Ground state of 6 particles with the Riesz repulsion 1/r² on a cone

6 identical classical particles lie on the cone z = ρ, ρ ≤ 1 (ρ is the distance from the z axis). Each of the 15 pairs adds v = 1/r², with r the straight-line distance. Enclose the lowest energy E₀ over all configurations.

Bounds, including the cost of any other n, are rounded outwards (lower ones down, upper ones up) after allowing for numerical error, which can move even a round value. Gaps come from the printed bounds.

The tangent in r² at r = 1.55 gives v ≥ 0.83246 − 0.17325r² (rounded outwards). All points lie in a ball of squared radius 1, so Σ_pairs r² ≤ 36, and E₀ ≥ 6.24. A regular 6-gon at ρ = 1 has the distances 1, 1.732, 2. Unrounded, they give v = 1.000, 0.3333, 0.2500, so E₀ ≤ 8.76.

The best of 600 numerical descents (point group C5v), with its particles grouped by place on the meridian, and with distances and energies from the unrounded positions:
particles | ρ | z | azimuths φ (°) | nearest r | Σv within
1 | 0 | 0 | – | 1.414 | 0
5 | 1 | 1 | 0 72 144 216 288 | 1.176 | 5.00000
Pairs between rows add 2.50000. The total, verified and rounded up, gives E₀ ≤ 7.50001.

Let K(x, x′) = Σ_m K_m(s, s′) cos m(φ − φ′), s being the place on the meridian. If each K_m is a positive semidefinite form in a few functions of s, then Σ_ij K, with i = j included, is a sum of squares. Subtracting it and sharing the one-body terms among the pairs gives E₀ ≥ 15 min [v − 2K(x, x′) + W(x) + W(x′)] with W = −K(x, x)/5. With functions adapted to the trial configuration above, a semidefinite program picks K at sampled positions, and the minimum is then bounded rigorously on small cells that cover all positions. Its dual, the relaxed optimum, is a pair distribution that no configuration need have. The table gives its (uncertified) particle count and mean z in zones cut midway between the rows above, omitting zones with under 0.01 and merging neighbours whose means nearly coincide. Gaps are relative to 6a|v′(a)| = 8.62, with a = 1.18 the median nearest distance.
functions for m = 0, 1, … | relaxed optimum | lower bound | gap | seconds
3 1 | 6 at 1 | 6.24 | 15% | 4.0
3 2 1 | 1 at ≈0, 5 at 1 | 7.248 | 2.9% | 4.2
5 3 2 1 1 | 1 at ≈0, 5 at 1 | 7.49967 | 0.0039% | 4.4

A harmonic costs nothing on a thin ring where its own sum vanishes. On the trial's largest row, the unrounded angles give Σ_ij cos m(φ − φ′) = 0 for m = 1 to 4. Most of the best kernel's gap of 0.00034 is lost in passing from sampled positions to whole cells.

The number n of particles with z < 0.5 is 1 in the trial and 1 in the best kernel's relaxed optimum. Once n is fixed, pairs with two, one or no particles there can have separate minima. For n = 1 a new kernel gives 5 × 0.54009086 + 10 × 0.47992958 ≥ 7.49975. One more kernel is made for n = 0 and one for n = 2 to 6 together (13 s in all), and each n takes the best bound from any kernel, the earlier ones included:
n | E, at least
0 | 8.74951
1 | 7.49975
2 | 9.38803
3 | 11.18052
4 to 6 | 12.55271
Every ground state thus has n = 1, and any other n costs at least 1.2 more. In all, 7.49975 ≤ E₀ ≤ 7.50001, a gap of 0.0030% against the tangent's 15%.